Delsarte–Yudin and Cohn–Woo three-point bounds for 52 particles on the sphere S¹⁵ with the Yukawa repulsion exp(−3r)/r

N = 52 classical particles lie on the unit sphere in ℝ¹⁶, and r is the chord between two. The energy E sums exp(−3r)/r over all 1326 pairs, and E₀ is its minimum.

Bounds are rounded outwards (lower ones down, upper ones up). The percentages that pairs and triples leave or close come from the printed bounds.

Write exp(−3r)/r as f(t), with t = x·y = 1 − r²/2. The zonal polynomials of S¹⁵ are P₁ = t, P₂ = (16t² − 1)/15, P₃ = (6t³ − t)/5, P₄ = (120t⁴ − 36t² + 1)/85, … By the addition theorem, each structure factor S_k = 1 + (1/26) Σ_pairs P_k(t) is a sum of squares. For h = Σ c_k P_k,
E = 1352 c₀ − 26 h(1) + Σ_pairs (f − h) + 26 Σ_(k≥1) c_k S_k,
so E₀ ≥ 1352 c₀ − 26 h(1) if h ≤ f and c₁, c₂, … ≥ 0.

Where should h touch f? The uniform moments are ⟨t^j⟩ = 0, 1/16, 0, 1/96, … If S₁ to S_m vanished, a particle's 51 partners would have Σ t^j = 52⟨t^j⟩ − 1 = −1, 9/4, −1, −11/24, … up to j = m. Rule m, the Gauss or Radau quadrature for these sums, puts w partners at each root t of a polynomial. As f's derivatives are nonnegative, its Hermite interpolant there is an h ≤ f. Each has c_k ≥ 0, and proves E₀ ≥ 26 Σ w f. The last column is the rule's own 1 + Σ w P_(m+1)(t), which no real configuration can make negative. All entries are calculated from the unrounded t and w.
m | polynomial | t (w) | f(t) | lower bound | S_(m+1)
1 | 51t + 1 | −0.020 (51) | 0.009655 | 12.80 | −2.4
2 | (t + 1)(40t − 1) | −1 (2.22), 1/40 (48.78) | 0.001239, 0.01085 | 13.838 | −1.5
3 | 28t² + 12t − 1 | −1/2 (8.13), 1/14 (42.88) | 0.003197, 0.01230 | 14.391 | 1.4
At m = 4, the rule has a root outside (−1, 1). Rule 3 has S₅ = 1.3, S₆ = 0.84, S₇ = 0.95, S₈ = 1.0, S₉ = 1.0, and nothing negative up to k = 16, so by duality those degrees add nothing.

For an explicit h of degree 3, round the nodes to −0.5, −0.5, 0.1, 0.1 (doubled where h is tangent). Calculated unrounded and shown to 6 decimals, f's divided differences are
order 0: 0.003197, 0.003197, 0.013316, 0.013316
order 1: 0.006604, 0.016864, 0.037172
order 2: 0.017101, 0.033847
order 3: 0.027911
h = 0.003197 + 0.006604(t + 0.5) + 0.017101(t + 0.5)² + 0.027911(t + 0.5)²(t − 0.1)
= 0.010076 + 0.027891t + 0.04222t² + 0.027911t³
= 0.012715 + 0.032543 P₁ + 0.039582 P₂ + 0.023259 P₃.
Here f − h = (t + 0.5)²(t − 0.1)² f⁽⁴⁾(ξ)/24 ≥ 0, h(1) = 0.108099 and E₀ ≥ 14.38.

Could real particles follow rule 3? Call its shells A, B. The polynomials ℓ_a = Σ ℓ_ak P_k that are 1 on shell a and 0 on the others are 0.125 − 1.75 P₁, 0.875 + 1.75 P₁. Sums of their products would be uniform averages, so a pair in shell c, at t, would carry 52 Σ ℓ_ak ℓ_bk P_k(t)/n_k − ℓ_a(1)δ_bc − ℓ_b(1)δ_ac triangles with the other sides a and b, where n_k = 1, 16 counts harmonics. The table uses the unrounded t and ℓ.
ab on c | Gram determinant | count
AA on A | 0 | −0.914
AB on A | 0.531 | 8.039
BB on A | 0.735 | 34.836
AA on B | 0.531 | 1.523
AB on B | 0.735 | 6.602
BB on B | 0.985 | 35.273
The count is negative for AA on A. About one particle, each of its B partners would see others at azimuthal cosines −0.508 (×6.602), 0.067 (×35.273), so (from the unrounded values) their structure factors on S¹⁴ would start 0, 0, 0.18, 1.35, 1.26, 0.84.

For three distinct particles x, y, z let u = x·y, v = x·z, p = y·z − uv and q = (1 − u²)(1 − v²). The zonal polynomials of the azimuths about x become Q₀ = 1, Q₁ = p, Q₂ = (15p² − q)/14, Q₃ = (17p³ − 3pq)/14, Q₄ = (323p⁴ − 102p²q + 3q²)/224, Q₅ = (399p⁵ − 190p³q + 15pq²)/224, … Averaged over triples, M_k[i, j] = 50⟨u^i v^j Q_k⟩ + ⟨u^(i+j) (1 − u²)^k⟩ is positive semidefinite, by the same addition theorem, and the Gram determinant requires q ≥ p². A semidefinite program adds this up to total degree D, and interval arithmetic verifies its bound.
D | moments | nearest shells t (w) with w > 0.06, uncertified | lower bound | seconds
6 | 22 | −0.49 (8), 0.01 (7.3), 0.08 (35.6) | 14.405 | 0.2
8 | 40 | −0.59 (3.8), −0.34 (5.7), 0.08 (41.4), 0.46 (0.2) | 14.4698 | 0.8
10 | 66 | …, −0.63 (2.8), −0.44 (3.3), −0.05 (19.3), 0.12 (25.5), 0.43 (0.1) | 14.5031 | 1.0
12 | 101 | −0.55 (5.7), −0.34 (0.6), −0.002 (29.4), 0.16 (15.3) | 14.5116 | 8.4
14 | 146 | −1 (0.1), −0.54 (6.1), 0 (30.6), 0.17 (14.3) | 14.5122 | 10
16 | 203 | −1 (0.1), −0.54 (6.1), 0 (30.6), 0.17 (14.2) | no gain | 29

The best of 1000 numerical descents has, numerically, 2 kinds of site (32 + 20). Its pairs lie at t = −0.648 (×20), −3/5 (×80), −0.514 (×40), 0 (×896), 0.162 (×80), 0.191 (×40), 1/5 (×160), 0.295 (×10), where f = 0.002377, 0.002611, 0.003104, 0.01016, 0.01589, 0.01728, 0.01778, 0.02391 (at the unrounded t). Its verified energy gives 14.5122 ≤ E₀ ≤ 14.5306. Random positions average 18.321, so the correlation energy (the amount that the upper bound saves) is 3.790. Pairs alone leave 3.7% of the correlation energy. Triples close 10.0% of that at D = 6, 56.4% at D = 8, 80.3% at D = 10, 86.4% at D = 12, 86.8% at D = 14 and 86.8% at D = 16, leaving 0.49%.

At D = 8 the gain over pairs (uncertified) falls to 43% without M₀, 24% without M₁ and 64% without M₂. It stays above 95% without any one of q ≥ p², M₃ and M₄. At D = 14, S₁ to S₅ are 0, 0.0046, 0.031, 1.5, 1.1 in the relaxed optimum (where 0 means under 10⁻⁴) and 0, 0.0036, 0, 1.6, 1.1 in the trial. On the trial, the certificate's slack comes from penalized triangles (48%), M₂ (37%), pairs off the contacts (10%) and smaller terms (5%). No pair's slack can exceed the gap, so interval bounds on it show that a ground state has every r ≥ 0.5.